Which excitation classes a density-matrix bound needs: dimethylberyllium (CH₃BeCH₃) with Be–C1 at 2.5 Å, (4e, 6o)

The model geometry is D3d, with these bond lengths in Å: each Be–C 1.72; C1–H1, C1–H2, C1–H3, C2–H4, C2–H5, C2–H6 1.09. Angles: C1–Be–C2 180°, H1–C1–Be 114°. Dihedrals: H1–C1–C2–H4 60°, H3–C1–C2–H4 180°. From there Be–C1 is set to 2.5 Å, the pieces moving rigidly. H is the Coulomb Hamiltonian of 4 electrons in the 6 natural orbitals of a ¹A′ CASSCF/cc-pVDZ solution, with 9 inner orbitals (7 a′, 2 a″) kept full. This finite model is defined by its integrals in double precision, and its lower bounds say nothing about the continuum.

Orbitals (Cs labels; main atomic weights; outer means beyond the valence shells):
1 (a′): σ(Be–C2); C2 2p 56%, Be 2s 21%
2 (a′): σ(Be–C1); C1 2p 54%, Be 2s 21%
3 (a′): σ*(Be–C1); Be 2s 40%, C1 2p 26%, Be 2p 19%
4 (a′): σ*(Be–C2); Be 2p 57%, Be 2s 14%, non-valence 12%
5 (a′), 6 (a″): partly outer

The determinant Φ with occupations |220000⟩ lies at −93.7920 hartree. E is H's lowest singlet eigenvalue, in millihartree (mEh) from there, and −E will be called the correlation energy. If operators are sorted by whether each index is filled or empty in Φ, which classes tighten the lower bound?

Energy bounds are rounded outwards (lower ones down, upper ones up). The gaps and percentages that follow come from the printed numbers, and are rounded up where marked ≤.

⟨H⟩ is linear in the one- and two-electron density matrices (the moments), so its minimum under conditions that every state obeys is a lower bound, here certified in interval arithmetic. The minimizing moments are called the optimum. With annihilators a, occupations n = a†a and their total N, ⟨B†B⟩ ≥ 0 for any linear combination B of monomials aa (D), a†a† (Q) or a†a (G). For aaa (T1) or a†aa (T2), the three-electron terms cancel in ⟨B†B + BB†⟩ ≥ 0. The moments are spin-invariant, and obey the sum rules ⟨X(N − 4)⟩ = ⟨XS_z⟩ = 0 for X = 1 or a†a.

Full CI (65 ¹A′ functions) gives a state Ψ with the leading weights |220000⟩ 0.943, |202000⟩ 0.043, |020200⟩ 0.0050, |020020⟩ 0.0028, |020002⟩ 0.0028, |021100⟩ 0.0014 and occupations 1.974, 1.911, 0.090, 0.013, 0.006, 0.006. Ψ proves E ≤ −50.1171 and is numerically exact, so a lower bound's gap to that is its own slack. DQG gives E ≥ −50.483 in 0.08 s, a gap of 0.3659 mEh, or 0.73% of the correlation energy.

Write o for an annihilator on the filled orbitals 1 and 2, and v for one on the empty 3, 4, 5 and 6. The column Φ has ⟨B†B⟩, or ⟨B†B + BB†⟩, in Φ for a monomial B on distinct spin orbitals. Moments are uncertified. Barring one class of monomials from the B of DQG gives:
class | monomials | Φ | E ≥ without it | factor on the gap
oo (D) | C(4,2) = 6 | 1 | −52.17 | ×5.61
ov (D) | 4×8 = 32 | 0 | −51.138 | ×2.79
vv (D) | C(8,2) = 28 | 0 | −52.82 | ×7.39
o†o† (Q) | C(4,2) = 6 | 0 | −50.700 | ×1.59
o†v† (Q) | 4×8 = 32 | 0 | −50.594 | ×1.30
v†v† (Q) | C(8,2) = 28 | 1 | −50.678 | ×1.53
o†o (G) | 4×4 = 16 | 0 | −51.392 | ×3.48
o†v (G) | 4×8 = 32 | 0 | −58.44 | ×22.7
v†o (G) | 8×4 = 32 | 1 | −58.12 | ×21.9
v†v (G) | 8×8 = 64 | 0 | −51.102 | ×2.69

Without vv, the optimum violates D, for example on orbitals 2 [σ(Be–C1)], 3 [σ*(Be–C1)] and 6 [partly outer]. Take B₁ = a₃↓a₂↑ and B₂ = a₆↓a₆↑.
rounded mean of | Ψ | optimum
B₁†B₁ = n₂↑n₃↓ | 0.001 | 0.002
B₂†B₂ = n₆↑n₆↓ | 0.003 | 0.001
B₁†B₂ = a†₂↑a†₃↓a₆↓a₆↑ | 0.000 | 0.012
In the last column the cross term's size exceeds the Cauchy–Schwarz limit √(0.002×0.001) = 0.001. For B = B₁ − B₂, ⟨B†B⟩ = 0.002 + 0.001 − 2×0.012 = −0.021, against 0.004 in Ψ.

Without o†o†, the optimum violates Q, for example on orbitals 1 [σ(Be–C2)], 2 [σ(Be–C1)] and 3 [σ*(Be–C1)]. Take B₁ = a†₁↑a†₁↓ and B₂ = a†₂↑a†₃↓.
rounded mean of | Ψ | optimum
B₁†B₁ = (1−n₁↑)(1−n₁↓) = 1 − n₁↑ − n₁↓ + n₁↑n₁↓ | 0.0127 | 0.0117
B₂†B₂ = (1−n₂↑)(1−n₃↓) = 1 − n₂↑ − n₃↓ + n₂↑n₃↓ | 0.0004 | 0.0009
B₁†B₂ = a₁↓a₁↑a†₂↑a†₃↓ = a†₂↑a†₃↓a₁↓a₁↑ | 0.0000 | 0.0068
In the last column the cross term's size exceeds the Cauchy–Schwarz limit √(0.0117×0.0009) = 0.0032. For B = B₁ − 2B₂, ⟨B†B⟩ = 0.0117 + 4×0.0009 − 4×0.0068 = −0.0119, against 0.0143 in Ψ.

Without o†v, the optimum violates G, for example on orbitals 1 [σ(Be–C2)], 2 [σ(Be–C1)], 3 [σ*(Be–C1)] and 4 [σ*(Be–C2)]. Take B₁ = a†₃↑a₂↑, B₂ = a†₂↓a₃↓ and B₃ = a†₁↑a₄↑.
rounded mean of | Ψ | optimum
B₁†B₁ = n₂↑(1−n₃↑) = n₂↑ − n₂↑n₃↑ | 0.954 | 0.955
B₂†B₂ = (1−n₂↓)n₃↓ = n₃↓ − n₂↓n₃↓ | 0.044 | 0.045
B₃†B₃ = (1−n₁↑)n₄↑ = n₄↑ − n₁↑n₄↑ | 0.006 | 0.011
B₁†B₂ = a†₂↑a₃↑a†₂↓a₃↓ = a†₂↑a†₂↓a₃↓a₃↑ | −0.204 | −0.203
B₁†B₃ = a†₂↑a₃↑a†₁↑a₄↑ = −a†₁↑a†₂↑a₄↑a₃↑ | −0.008 | −0.101
B₂†B₃ = a†₃↓a₂↓a†₁↑a₄↑ = −a†₁↑a†₃↓a₄↑a₂↓ | 0.002 | −0.003
For B = B₁ + 3B₂ + 3B₃, the last column gives ⟨B†B⟩ = 0.955 + 9×0.045 + 9×0.011 − 6×0.203 − 6×0.101 − 18×0.003 = −0.419, against 0.168 in Ψ.

Now add one three-index class to DQG. An eigenvalue is the least value of a condition's mean square over B with coefficients of norm 1, here at the DQG optimum (– if above −10⁻⁵).
class | monomials | Φ | eigenvalue | E ≥ | gap closed
ooo (T1) | C(4,3) = 4 | 1 | – | −50.483 | 0%
oov (T1) | C(4,2)×8 = 48 | 0 | −0.00056 | −50.449 | 9.3%
ovv (T1) | 4×C(8,2) = 112 | 0 | −0.00037 | −50.456 | 7.4%
vvv (T1) | C(8,3) = 56 | 1 | – | −50.483 | 0%
o†oo (T2) | 4×C(4,2) = 24 | 0 | −0.00014 | −50.479 | 1.1%
o†ov (T2) | 4×4×8 = 128 | 0 | −0.00096 | −50.403 | 22%
o†vv (T2) | 4×C(8,2) = 112 | 1 | – | −50.483 | 0%
v†oo (T2) | 8×C(4,2) = 48 | 1 | – | −50.483 | 0%
v†ov (T2) | 8×4×8 = 256 | 0 | −0.00079 | −50.378 | 29%
v†vv (T2) | 8×C(8,2) = 224 | 0 | −0.00019 | −50.475 | 2.2%

Within v†ov, the DQG optimum violates T2, for example on orbitals 1 [σ(Be–C2)], 2 [σ(Be–C1)], 3 [σ*(Be–C1)] and 4 [σ*(Be–C2)]. Take B₁ = a†₄↓a₃↑a₁↑, B₂ = a†₃↓a₃↑a₂↑ and B₃ = a†₄↓a₄↑a₂↑ (braces are anticommutators).
rounded mean of | Ψ | DQG
{B₁†, B₁} = n₁↑n₃↑(1−n₄↓) + (1−n₁↑)(1−n₃↑)n₄↓ = n₄↓ + n₁↑n₃↑ − n₁↑n₄↓ − n₃↑n₄↓ | 0.04846 | 0.04643
{B₂†, B₂} = n₂↑n₃↑(1−n₃↓) + (1−n₂↑)(1−n₃↑)n₃↓ | 0.00102 | 0.00078
{B₃†, B₃} = n₂↑n₄↑(1−n₄↓) + (1−n₂↑)(1−n₄↑)n₄↓ | 0.00084 | 0.00059
{B₁†, B₂} = −[n₃↑ + (1−n₃↑)]a†₁↑a†₃↓a₄↓a₂↑ = −a†₁↑a†₃↓a₄↓a₂↑ | −0.00221 | −0.00453
{B₁†, B₃} = [(1−n₄↓) + n₄↓]a†₁↑a†₃↑a₄↑a₂↑ = a†₁↑a†₃↑a₄↑a₂↑ | 0.00003 | 0.00077
{B₂†, B₃} = [n₂↑ + (1−n₂↑)]a†₃↑a†₄↓a₄↑a₃↓ = a†₃↑a†₄↓a₄↑a₃↓ | −0.00086 | −0.00070
For B = B₁ + 8B₂ + 7B₃, the last column gives ⟨B†B + BB†⟩ = 0.04643 + 64×0.00078 + 49×0.00059 − 16×0.00453 + 14×0.00077 − 112×0.00070 = −0.01484, against 0.02364 in Ψ. Alone, this 3×3 block gives E ≥ −50.436, closing 13% of the gap.

Two classes in the same B also bring their cross terms. The best six of the 21 pairs within T1 or T2:
pair | their separate shares | E ≥ | gap closed
o†vv with v†ov | 0% and 29% | −50.2740 | 57%
o†ov with v†ov | 22% and 29% | −50.3004 | 50%
oov with vvv | 9.3% and 0% | −50.338 | 40%
o†ov with v†oo | 22% and 0% | −50.353 | 36%
o†ov with v†vv | 22% and 2.2% | −50.354 | 35%
v†ov with v†vv | 29% and 2.2% | −50.365 | 32%

Across o†vv and v†ov, the DQG optimum violates T2, for example on orbitals 1 [σ(Be–C2)], 2 [σ(Be–C1)], 3 [σ*(Be–C1)] and 4 [σ*(Be–C2)]. Take B₁ = a†₁↑a₄↑a₃↑, B₂ = a†₃↓a₄↑a₂↓ and B₃ = a†₃↓a₃↑a₁↓.
rounded mean of | Ψ | DQG
{B₁†, B₁} = (1−n₁↑)n₃↑n₄↑ + n₁↑(1−n₃↑)(1−n₄↑) = n₁↑ − n₁↑n₃↑ − n₁↑n₄↑ + n₃↑n₄↑ | 0.94333 | 0.94555
{B₂†, B₂} = n₂↓(1−n₃↓)n₄↑ + (1−n₂↓)n₃↓(1−n₄↑) | 0.04886 | 0.04876
{B₃†, B₃} = n₁↓n₃↑(1−n₃↓) + (1−n₁↓)(1−n₃↑)n₃↓ | 0.00115 | 0.00074
{B₁†, B₂} = [n₄↑ + (1−n₄↑)]a†₃↑a†₃↓a₂↓a₁↑ = a†₃↑a†₃↓a₂↓a₁↑ | −0.00812 | −0.00558
{B₁†, B₃} = [n₃↑ + (1−n₃↑)]a†₃↓a†₄↑a₁↓a₁↑ = a†₃↓a†₄↑a₁↓a₁↑ | 0.02626 | 0.02250
{B₂†, B₃} = [(1−n₃↓) + n₃↓]a†₂↓a†₄↑a₃↑a₁↓ = a†₂↓a†₄↑a₃↑a₁↓ | 0.00221 | 0.00453
For B = B₁ + 3B₂ − 30B₃, the last column gives ⟨B†B + BB†⟩ = 0.94555 + 9×0.04876 + 900×0.00074 − 6×0.00558 − 60×0.02250 − 180×0.00453 = −0.14849, against 0.39595 in Ψ. Alone, this 3×3 block gives E ≥ −50.475, closing 2.2% of the gap.

Across o†ov and v†ov, the DQG optimum violates T2, for example on orbitals 1 [σ(Be–C2)], 2 [σ(Be–C1)], 3 [σ*(Be–C1)] and 4 [σ*(Be–C2)]. Take B₁ = a†₄↓a₃↑a₁↑, B₂ = a†₁↓a₃↑a₂↑, B₃ = a†₃↓a₃↑a₂↑ and B₄ = a†₁↓a₃↑a₁↑.
rounded mean of | Ψ | DQG
{B₁†, B₁} = n₁↑n₃↑(1−n₄↓) + (1−n₁↑)(1−n₃↑)n₄↓ = n₄↓ + n₁↑n₃↑ − n₁↑n₄↓ − n₃↑n₄↓ | 0.04846 | 0.04643
{B₂†, B₂} = (1−n₁↓)n₂↑n₃↑ + n₁↓(1−n₂↑)(1−n₃↑) | 0.00102 | 0.00091
{B₃†, B₃} = n₂↑n₃↑(1−n₃↓) + (1−n₂↑)(1−n₃↑)n₃↓ | 0.00102 | 0.00078
{B₄†, B₄} = n₁↑(1−n₁↓)n₃↑ + (1−n₁↑)n₁↓(1−n₃↑) | 0.00031 | 0.00022
{B₁†, B₂} = −[n₃↑ + (1−n₃↑)]a†₁↑a†₁↓a₄↓a₂↑ = −a†₁↑a†₁↓a₄↓a₂↑ | −0.00070 | −0.00055
{B₁†, B₃} = −[n₃↑ + (1−n₃↑)]a†₁↑a†₃↓a₄↓a₂↑ = −a†₁↑a†₃↓a₄↓a₂↑ | −0.00221 | −0.00453
{B₁†, B₄} = −[n₁↑n₃↑ − (1−n₁↑)(1−n₃↑)]a†₁↓a₄↓ = (1 − n₁↑ − n₃↑)a†₁↓a₄↓ | −0.00018 | −0.00052
{B₂†, B₃} = −[n₂↑n₃↑ − (1−n₂↑)(1−n₃↑)]a†₃↓a₁↓ = (1 − n₂↑ − n₃↑)a†₃↓a₁↓ | 0.00005 | −0.00030
{B₂†, B₄} = [(1−n₁↓)n₃↑ − n₁↓(1−n₃↑)]a†₂↑a₁↑ = −(n₁↓ − n₃↑)a†₂↑a₁↑ | −0.00011 | −0.00040
{B₃†, B₄} = [n₃↑ + (1−n₃↑)]a†₁↓a†₂↑a₃↓a₁↑ = a†₁↓a†₂↑a₃↓a₁↑ | −0.00005 | −0.00013
For B = B₁ + 5B₂ + 6B₃ + 8B₄, the last column gives ⟨B†B + BB†⟩ = 0.04643 + 25×0.00091 + 36×0.00078 + 64×0.00022 − 10×0.00055 − 12×0.00453 − 16×0.00052 − 60×0.00030 − 80×0.00040 − 96×0.00013 = −0.01932, against 0.08352 in Ψ. Alone, this 4×4 block gives E ≥ −50.477, closing 1.6% of the gap.

From the best pair, classes are added according to the eigenvalue that they expose at the last optimum.
added | eigenvalue | spin-adapted operators | E ≥ | gap over −E | DQG gap closed | seconds
o†vv, v†ov | −0.0013 | 140 | −50.2740 | 0.31% | 57% | 0.2
o†ov | −0.00040 | 188 | −50.1773 | 0.12% | 84% | 0.3
o†oo | −0.00023 | 198 | −50.1308 | 0.027% | 96% | 0.4
v†oo | −0.00002 | 218 | −50.1209 | 0.0076% | 99% | 0.4
v†vv | −0.00001 | 306 | −50.1172 | ≤ 0.00020% | 99.97% | 0.7
ooo, oov, ovv, vvv | not calculated | 396 | −50.1172 | ≤ 0.00020% | 99.97% | 0.8

With 35% of the operators, o†vv and v†ov bring 57% of what all of T1 and T2 bring.